Borromean windows of AABC and its parts, in soft-core wells

Particles move in the three-dimensional continuum at zero total momentum, with H = Σkᵢpᵢ² + gΣxᵢⱼ v(rᵢⱼ), p = −i∇ and v(r) = 6 exp(−(r/0.4)²) − exp(−r²). Here k = ħ²/2m is 1/3 for A, 1/4 for B and 1 for C, and x is 0.57 for AA, 1 for AB, 2.3 for AC and 1.7 for BC. Like particles are bosons. For AAB, AAC, ABC and AABC, numbered as written, bound the critical g above which H has negative spectrum. Which can be bound while none of their parts is?

Bounds are rounded outwards (lower ones down, upper ones up), which can only narrow a proved window. The table's ratios come from the printed bounds, and are also rounded outwards.

Counting nodes at zero energy shows that p² + gv first binds at g₀ ∈ [4.928, 4.9281]. So a pair binds at g₀(kᵢ + kⱼ)/x, which is in [5.763, 5.764] for AA, [2.874, 2.875] for AB, [2.856, 2.857] for AC and [3.623, 3.624] for BC.
If the kinetic energy T is at least Σaᵢⱼpᵢⱼ², with each pᵢⱼ conjugate to rᵢⱼ, then H ≥ 0 for g ≤ g₀ min(a/x). The naive shares (kᵢ + kⱼ)/(number of bodies − 1) drop each pair's overall motion, and Hall and Post's (kᵢ + kⱼ)(mᵢ + mⱼ)/Σm do not. Better still, take a simplex with squared edges Dᵢⱼ, put (Dⱼₗ − Dᵢₗ)/2Dᵢⱼ of each spectator's pₗ into pᵢⱼ, match T whenever pᵢ = −pⱼ and the rest vanish, and tune D until a is nearly proportional to x. Shares and their equations are exact rationals, used unrounded, and decimals of a/x are rounded down. In the other direction, a trial state has negative energy above g = ⟨T⟩/⟨−Σxv⟩.

AAB. For AA and AB, the naive a/x = (0.5847, 7/24) gives 1.437, and Hall and Post's (0.7017, 0.4083) gives 2.012. Edges D₁₂ = 25 and D₁₃ = 19 give p₁₂ = (p₁ − p₂)/2 and p₁₃ = (p₁ − p₃)/2 − (3/19)p₂. Matching needs
a₁₂ + 0.8657 a₁₃ ≈ 0.6667
(1/4) a₁₂ + 1.1170 a₁₃ ≈ 0.5833
so T ≈ 0.2662 p₁₂² + 0.4626 (p₁₃² + p₂₃²). Now a/x ≥ (0.4669, 0.4626), and nothing binds up to 2.279.

AAC. For AA and AC, the naive a/x = (0.5847, 0.2898) gives 1.428, and Hall and Post's (1.002, 0.3312) gives 1.632. Edges D₁₂ = 12 and D₁₃ = 13 give p₁₂ = (p₁ − p₂)/2 and p₁₃ = (p₁ − p₃)/2 + (1/26)p₂. Matching needs
a₁₂ + (72/169) a₁₃ = 2/3
(1/4) a₁₂ + (218/169) a₁₃ = 4/3
so T = (37/150) p₁₂² + (1183/1200) (p₁₃² + p₂₃²). Now a/x ≥ (0.4327, 0.4286), and nothing binds up to 2.112.

ABC. For AB, AC and BC, the naive a/x = (7/24, 0.2898, 0.3676) gives 1.428, and Hall and Post's (0.5104, 0.2898, 0.4595) gives 1.428. Edges D₁₂ = 18, D₁₃ = 27 and D₂₃ = 28 give p₁₂ = (p₁ − p₂)/2 + (1/36)p₃, p₁₃ = (p₁ − p₃)/2 + (5/27)p₂ and p₂₃ = (p₂ − p₃)/2 + (9/56)p₁. Matching needs
a₁₂ + 0.0991 a₁₃ + 0.1151 a₂₃ ≈ 0.5833
0.2230 a₁₂ + a₁₃ + 0.4365 a₂₃ ≈ 1.333
0.2785 a₁₂ + 0.4695 a₁₃ + a₂₃ ≈ 1.25
so T ≈ 0.4103 p₁₂² + 0.9384 p₁₃² + 0.6952 p₂₃². Now a/x ≥ (0.4103, 0.4079, 0.4089), and nothing binds up to 2.010.

AABC. For AA, AB, AC and BC, the naive a/x = (0.3898, 7/36, 0.1932, 0.2450) gives 0.952, and Hall and Post's (0.6379, 0.3712, 0.2108, 0.3342) gives 1.038. Edges D₁₂ = 44, D₁₃ = 37, D₁₄ = 52 and D₃₄ = 50 give p₁₂ = (p₁ − p₂)/2, p₁₃ = (p₁ − p₃)/2 − (7/74)p₂ − (1/37)p₄, p₁₄ = (p₁ − p₄)/2 + (1/13)p₂ + (1/8)p₃ and p₃₄ = (p₃ − p₄)/2 + (3/20)(p₁ + p₂). Matching needs
a₁₂ + 0.7071 a₁₃ + 0.3580 a₁₄ ≈ 0.6667
(1/4) a₁₂ + 1.1644 a₁₃ + 0.1429 a₁₄ + 0.1225 a₃₄ ≈ 0.5833
(1/4) a₁₂ + 0.2823 a₁₃ + 1.3328 a₁₄ + 0.4225 a₃₄ ≈ 1.333
0.4474 a₁₃ + (25/32) a₁₄ + a₃₄ ≈ 1.25
so T ≈ 0.1829 p₁₂² + 0.3155 (p₁₃² + p₂₃²) + 0.7280 (p₁₄² + p₂₄²) + 0.5401 p₃₄². Now a/x ≥ (0.3209, 0.3155, 0.3165, 0.3176), and nothing binds up to 1.554.

Sums of correlated Gaussians (their number and time in brackets) give upper bounds. The last column is the critical g relative to the g at which one of the cluster's pairs first binds, so it is at most 1.
cluster | critical g ≥ | ≤, small basis | ≤, large basis | ratio
AAB | 2.279 | 2.746 (8, 0.1 s) | 2.700 (32, 1.1 s) | [0.792, 0.940]
AAC | 2.112 | 2.593 (8, 0.2 s) | 2.540 (32, 1.1 s) | [0.739, 0.890]
ABC | 2.010 | 2.535 (8, 0.1 s) | 2.456 (32, 0.6 s) | [0.703, 0.860]
AABC | 1.554 | 2.097 (10, 0.2 s) | 2.051 (48, 4.0 s) | [0.543, 0.719]
AAB is bound with no bound part for 2.700 < g ≤ 2.874. AAC is bound with no bound part for 2.540 < g ≤ 2.856. ABC is bound with no bound part for 2.456 < g ≤ 2.856. AABC has negative spectrum before any pair does, but ABC is only excluded up to 2.010, so which of them binds first is undecided.